Grand potential of free fermions on the square–octagon lattice at T = 1

The infinite square–octagon lattice has sites A, B, C and D in each cell (r₁,r₂). The bonds are A–B, A–C, A–D(0,−1), B–C(−1,0), B–D, C–D and their translates, where a bare letter means cell 0. Spinless fermions hop with the one-particle matrix h, whose elements are −1 on every bond, with site energies 1 measured from the chemical potential. With Boltzmann's constant 1, bound W = 1/2 − T ln 2 − Ω, where Ω is the grand potential per site.

Bounds are rounded outwards (lower ones down, upper ones up), and the gaps between them come from the printed numbers.

Over h's eigenvalues ε, Ω = ⟨ε⟩/2 − T⟨ln 2cosh(ε/2T)⟩. So W is the mean of g(x) = ln cosh((1/2)√x) over the spectrum of x = h². As a sum of T ln(1 + x/ν²) over Matsubara frequencies ν, g has derivatives of alternating sign. The largest absolute row sum of h is 4, so x ≤ 16.

Summing the squares in a row of hᵏ gives the diagonal of h²ᵏ.
h²: 4×1² = 4; h⁴: 4² + 4×2² + 4×1² = 36; h⁶: 10² + 2×9² + 8² + 6² + 4×3² + 2×2² + 6×1² = 412; h⁸: 36² + 2×28² + 26² + 24² + 4×14² + 2×8² + 6×4² + 7×2² + 4×1² = 5156.

For k = 0, 1, …, the moments mₖ = ⟨xᵏ⟩ begin 1, 4, 36, 412, 5156, 67424, 907200, 12472968. The means of (16 − x)xᵏ begin 12, 28, 164, 1436, 15072, 171584.

A Gauss, Radau or Lobatto rule replaces the spectrum by a few weighted nodes with the same moments up to order K, fixing none, one or both ends of x's range as nodes. The others are the roots of a polynomial that is orthogonal under the weight which vanishes at those ends. The rule integrates a Hermite interpolant of g, whose remainder has one sign, so rules with a node at 0 give lower bounds and the others upper bounds.
K = 1: Lobatto gives (3/4) g(0) + (1/4) g(16), so W ≥ 0.331.
   Gauss gives g(4), so W ≤ 0.434.
K = 2: Radau gives (5/9) g(0) + (4/9) g(9), so W ≥ 0.380.
   Radau gives (36/41) g(7/3) + (5/41) g(16) ≈ 0.2345 + 0.1616, so W ≤ 0.397.
K = 3: Lobatto gives (37/82) g(0) + 0.4713 g(41/7) + (11/142) g(16) ≈ 0 + 0.2838 + 0.1026, so W ≥ 0.3864.
   Gauss, from the roots of 5x² − 67x + 88, gives 0.7584 g((67 − √2729)/10) + 0.2416 g((67 + √2729)/10) ≈ 0.1321 + 0.2572, so W ≤ 0.3893.
K = 4: Radau, from the roots of 11x² − 181x + 496, gives (21/62) g(0) + 0.482173 g(3.47363) + 0.1791176 g(12.9809) ≈ 0 + 0.18463 + 0.20333, so W ≥ 0.38796.
   Radau, from the roots of 37x² − 395x + 416, gives 0.697956 g(1.1846) + 0.254959 g(9.491) + (21/446) g(16) ≈ 0.09862 + 0.22746 + 0.06239, so W ≤ 0.38847.
K = 5: Lobatto, from the roots of 832x² − 11657x + 25607, gives 0.2864 g(0) + 0.490505 g(2.72778) + 0.19243870 g(11.283037) + 0.0306698 g(16) ≈ 0 + 0.1511096 + 0.1963919 + 0.0406376, so W ≥ 0.388139.
   Gauss, from the roots of 112x³ − 2327x² + 11537x − 8520, gives 0.61076 g(0.89213) + 0.25090 g(6.2571) + 0.138339 g(13.6275) ≈ 0.065719 + 0.159659 + 0.162860, so W ≤ 0.388238.
K = 6: Radau, from the roots of 2130x³ − 55472x² + 403987x − 667837, gives 0.2565 g(0) + 0.485955 g(2.33420) + 0.1663 g(9.363) + 0.0912204 g(14.3456) ≈ 0 + 0.129825 + 0.146781 + 0.111565, so W ≥ 0.388171.
   Radau, from the roots of 9778x³ − 165424x² + 604413x − 319603, gives 0.510423 g(0.635000) + 0.2977219 g(4.293115) + 0.1675655 g(11.98986) + 0.02429 g(16) ≈ 0.0394862 + 0.1373864 + 0.1791338 + 0.0321843, so W ≤ 0.388191.

Gaps are relative to the last row's midpoint, W ≈ 0.388.
K | W ≥ | W ≤ | gap/W
6 | 0.388171 | 0.388191 | 0.0052%
7 | 0.3881772 | 0.3881813 | 0.0011%
8 | 0.38817904 | 0.38817987 | 0.00021%
9 | 0.38817937 | 0.38817956 | 4.9×10⁻⁵%
These rules and 20 exact moments took 0.1 s. The high-temperature series begins 1/2 − 3/16 + 103/720 − 21913/161280 ≈ 0.3197. At K = 8, knowing only x ≤ 32 gives W ≤ 0.38818044, and having no ceiling W ≤ 0.38818121, which multiply the gap by 1.7 and 2.6.

Now reverse the hopping's sign on the A–B bonds.
h²: 4×1² = 4; h⁴: 4² + 3×2² + 4×1² = 32; h⁶: 10² + 8² + 2×7² + 4×3² + 6×1² = 304.
The moments become 1, 4, 32, 304, 3076, 31984, …, first differing at m₂. With the same K for both models, it takes K = 3 to prove that this lowers Ω, by W ≥ 0.3926 against the old bound, W ≤ 0.3893.